Lower bounds from smaller clusters, for an exciton on a neutral double donor with hole mass 1 and electron mass 5

Five point charges move in continuous three-dimensional space, with H = Σ pᵢ²/2mᵢ + Σᵢ<ⱼ qᵢqⱼ/rᵢⱼ and ħ = 1. Particles 1 to 5 have charges +2, −1, −1, −1, +1 and masses ∞, 5, 5, 5, 1. E is the bottom of the spectrum. No exclusion principle is imposed, as if identical particles were bosons or all had different internal states. Labels such as 12 name groups of particles. Bound E by splitting H.

Bounds are rounded outwards (lower ones down, upper ones up). Gaps, and percentages of them, come from the printed numbers.

If H is split into pieces, E is at least the sum of their ground energies. An attraction −g/r with kinetic energy νk²/2, where the momentum k is conjugate to the separation, has the ground energy −g²/(2ν). An isolated pair has ν = 1/mᵢ + 1/mⱼ:
attracting pairs | g | ν | energy alone
12, 13, 14 | 2 | 0.2 | −10
25, 35, 45 | 1 | 1.2 | −5/12

Drop the repulsions (15, 23, 24, 34) and divide each particle's kinetic energy equally among its attractions. Rounded down, the pairs get ν₁₂ = ν₁₃ = ν₁₄ = 0.1; ν₂₅ = ν₃₅ = ν₄₅ = 13/30, so E ≥ −½[3 × 4/0.1 + 3 × 1/(13/30)] ≥ −63.462. Better, particle 2 gives all to 12; 3 gives all to 13; 4 gives all to 14; 5 gives 1/3 to 25, 1/3 to 35 and 1/3 to 45. Then ν₁₂ = ν₁₃ = ν₁₄ = 0.2; ν₂₅ = ν₃₅ = ν₄₅ = 1/3, and E ≥ −½[3 × 4/0.2 + 3 × 1/(1/3)] = −34.500.

Any combination Σcₙpₙ with cⱼ − cᵢ = 1 (and c₁ = 0) is conjugate to the separation of i and j. A semidefinite program picks
k₁₂ = p₂ + 0.001p₃ + 0.001p₄ + 0.09p₅, ν₁₂ = 0.1981
k₁₃ = 0.001p₂ + p₃ + 0.001p₄ + 0.09p₅, ν₁₃ = 0.1981
k₁₄ = 0.001p₂ + 0.001p₃ + p₄ + 0.09p₅, ν₁₄ = 0.1981
k₂₅ = −0.063p₂ + 0.006p₃ + 0.006p₄ + 0.937p₅, ν₂₅ = 0.377
k₃₅ = 0.006p₂ − 0.063p₃ + 0.006p₄ + 0.937p₅, ν₃₅ = 0.377
k₄₅ = 0.006p₂ + 0.006p₃ − 0.063p₄ + 0.937p₅, ν₄₅ = 0.377
To three decimals, Σνk² is 0.2p₂² + 0.2p₃² + 0.2p₄² + 0.998p₅², and twice the kinetic energy is 0.2p₂² + 0.2p₃² + 0.2p₄² + p₅². Unrounded, the latter minus the former is positive semidefinite. So E ≥ −½[3 × 4/0.1981 + 3 × 1/0.377] ≥ −34.267.

A triple can also keep part of a repulsion. Each takes a positive part of the kinetic form, which fixes its three ν (rounded here, with their shares of the isolated values; the rest of each is spent in triples that lack that pair). Its energy is at least inf (hφ)/φ for its Hamiltonian h and any φ > 0 (Barta). Here log φ is a polynomial of 255 terms in compactified distances, and Bernstein expansions verify the infimum. With optimized shares:
123 (and likewise 124, 134): potential −0.9/r₁₂ − 0.9/r₁₃ + 0.99/r₂₃, with ν₁₂ = 0.08799 (44%), ν₁₃ = 0.08799 (44%), ν₂₃ = 0.17184 (43%). Its pair 12 alone would have −4.603, and the triple is above −4.6433.
125 (and likewise 135, 145): potential −0.2/r₁₂ − 0.83/r₂₅ + (2/3)/r₁₅, with ν₁₂ = 0.02388 (12%), ν₂₅ = 0.37568 (31%), ν₁₅ = 0.21791 (22%). Its pair 25 alone would have −0.9169, and the triple is above −0.9580.
235 (and likewise 245, 345): potential −0.085/r₂₅ − 0.085/r₃₅ + 0.01/r₂₃, with ν₂₅ = 0.09667 (8.1%), ν₃₅ = 0.09667 (8.1%), ν₂₃ = 0.00001 (0.0025%). Its pair 25 alone would have −0.03737, and the triple is above −0.1122.
So E ≥ −3 × 4.6433 − 3 × 0.9580 − 3 × 0.1122 ≥ −17.141.

From above, 300 correlated Gaussians give E ≤ −15.705, in ball arithmetic. Relative to that energy:
pieces | E ≥ | gap | seconds
pairs, equal shares | −63.462 | 304% | –
pairs, tuned shares | −34.500 | 120% | –
pairs, mixed momenta | −34.267 | 118% | 0.02
triples | −17.141 | 9.1% | 91
Thus −17.141 ≤ E ≤ −15.705, from the row for triples. Triples close 92% of the gap that pairs leave.

The rest is uncertified. The triples' own trial energies add up to −16.881, so up to about 18% of their gap comes from bounding them, and the rest from the splitting. With the repulsions dropped, the best triples would give about −34.0. In the Gaussian state the repulsion is 1.70 (15) and 10.7 (23, 24, 34), or 67% of the pairs' gap of 18.562. Each triple's mean in that state exceeds its bound. The last column is the loss, relative to |E|, of the best splitting without that triple and its copies.
triple | mean | excess, over all copies | loss without it
123 (×3) | −4.3493 | 0.8820 | 85%
125 (×3) | −0.8146 | 0.4302 | 17%
235 (×3) | −0.0712 | 0.1230 | under 0.5%

The relaxations' optimal ⟨1/r⟩, beside the Gaussian state's:
pairs | coupling | pairs' optimum | triples' optimum | Gaussians
12, 13, 14 | −2 | 10.1 | 5.9 | 6.87
15 | +2 | dropped | 0.69 | 0.849
23, 24, 34 | +1 | dropped | 1.4 | 3.56
25, 35, 45 | −1 | 2.65 | 1.3 | 0.850